Exact dimer ground states of a spin-(1, 1, 2) chain with one dimer and a lone spin per cell

Each cell n ∈ ℤ has spins aₙ, bₙ and cₙ of lengths 1, 1 and 2 (ħ = 1), in that order. With Tₙ = aₙ + bₙ,

H = D + λV, D = Σₙ 0.5 Tₙ², V = Σₙ [cₙ·Tₙ + 2 aₙ₊₁·Tₙ].

Singlets on these dimers have energy 0. Bracket the range −λ₋ ≤ λ ≤ λ₊ in which no state is lower.

Bounds are rounded outwards (lower ones down, upper ones up), but values after ≈ are rounded to the nearest. Percentages come from the printed bounds.

If C is a spin, or a sum of spins, outside a dimer of total spin T, and has length at most ℓ, then −r T²/2 ≤ C·T ≤ ℓ T²/2, with r = 1 for ℓ = ½ and ℓ + 1 otherwise, the triplet being the worst case. H ≥ 0 as long as each dimer's term in D pays for its terms in λV.

For λ > 0, the terms of V, grouped by dimer, obey (cₙ + aₙ₊₁)·Tₙ + aₙ₊₁·Tₙ ≥ −(4 + 2) Tₙ²/2, so λ₊ ≥ 1/6. H is also the sum of the translates of

0.5 T₁² + λ[c₁·T₁ + 2 a₂·T₁],

which on a₁…a₂ first turns negative at |λ| = 0.4286 for total spin 0, 0.2679 for 1, 0.1823 for 2 and 0.6404 for 3 (and no sooner for any other), so λ₊ ≥ 0.182.

Any state with ⟨λV⟩ < 0 wins once |λ| > ⟨D⟩/|⟨V⟩|. Trial states that gained little or nothing are left out. As a product state that repeats every two cells, couple c₁ + a₂ (spin 3) with b₁ to total spin 2, pointing down, so that ⟨b₁·c₁⟩ = −8/3, ⟨b₁·a₂⟩ = −4/3, ⟨cᶻ₁⟩ = −16/9, ⟨aᶻ₂⟩ = −8/9 and ⟨bᶻ₁⟩ = 2/3; likewise c₂ + a₃ with b₂, pointing up. Per cell this has ⟨D⟩ = 70/27 and ⟨V⟩ = −688/81, so λ₊ ≤ 105/344 ≈ 0.3052. The best state of a finite run, with singlets and unpolarized lone spins elsewhere, gives λ₊ ≤ 0.2494 on a₁…b₂ (total spin 1) and 0.2373 on a₁…c₂ (2). Matrix-product states of bond dimension χ give λ₊ ≤ 0.9746/4.3642 ≤ 0.2234 (χ = 4), 0.8164/3.7945 ≤ 0.2152 (χ = 8), 0.7776/3.6320 ≤ 0.2141 (χ = 16) and 0.7820/3.6578 ≤ 0.2138 (χ = 32). Sharing each term among its copies in a cluster, equally or optimally, gives these lower bounds on λ₊:

best cluster tried of each length | equal shares | optimized | short of 0.2138 by | time
a₁…a₂ | 0.182 | 0.182 | 15% | 0.03 s
c₁…a₃ | 0.182 | 0.182 | 15% | 0.04 s
a₁…c₂ | 0.165 | 0.188 | 12% | 0.2 s
a₁…a₃ | 0.182 | 0.200 | 6.5% | 2 s

So 0.2 ≤ λ₊ ≤ 0.2138. The lower bound comes from the row a₁…a₃, and the upper from the state with χ = 32, by separate certificates that are not printed.

For λ < 0, the terms of −V, grouped by dimer, obey −(cₙ + aₙ₊₁)·Tₙ − aₙ₊₁·Tₙ ≥ −(3 + 1) Tₙ²/2, so λ₋ ≥ 1/4.

As a product state that repeats every cell, point a₁, b₁, c₁ up. Per cell this has ⟨D⟩ = 3 and ⟨V⟩ = 8, so λ₋ ≤ 3/8 ≈ 0.3750. Finite runs give λ₋ ≤ 0.3353 on a₁…b₂ (total spin 3) and 0.3101 on a₁…c₂ (5). Matrix-product states give λ₋ ≤ 1.2742/4.2747 ≤ 0.2981 (χ = 4), 0.8232/2.9747 ≤ 0.2768 (χ = 8), 0.6561/2.3932 ≤ 0.2742 (χ = 16) and 0.6327/2.3114 ≤ 0.2738 (χ = 32). Clusters give these lower bounds on λ₋:

best cluster tried of each length | equal shares | optimized | short of 0.2738 by | time
a₁…a₂ | 0.2499 | 0.2499 | 8.7% | 0.02 s
c₁…a₃ | 0.2499 | 0.2499 | 8.7% | 0.03 s
a₁…c₂ | 0.218 | 0.259 | 5.4% | 0.1 s
a₁…a₃ | 0.2499 | 0.261 | 4.7% | 1 s

So 0.261 ≤ λ₋ ≤ 0.2738. The lower bound comes from the row a₁…a₃, and the upper from the state with χ = 32, by separate certificates that are not printed.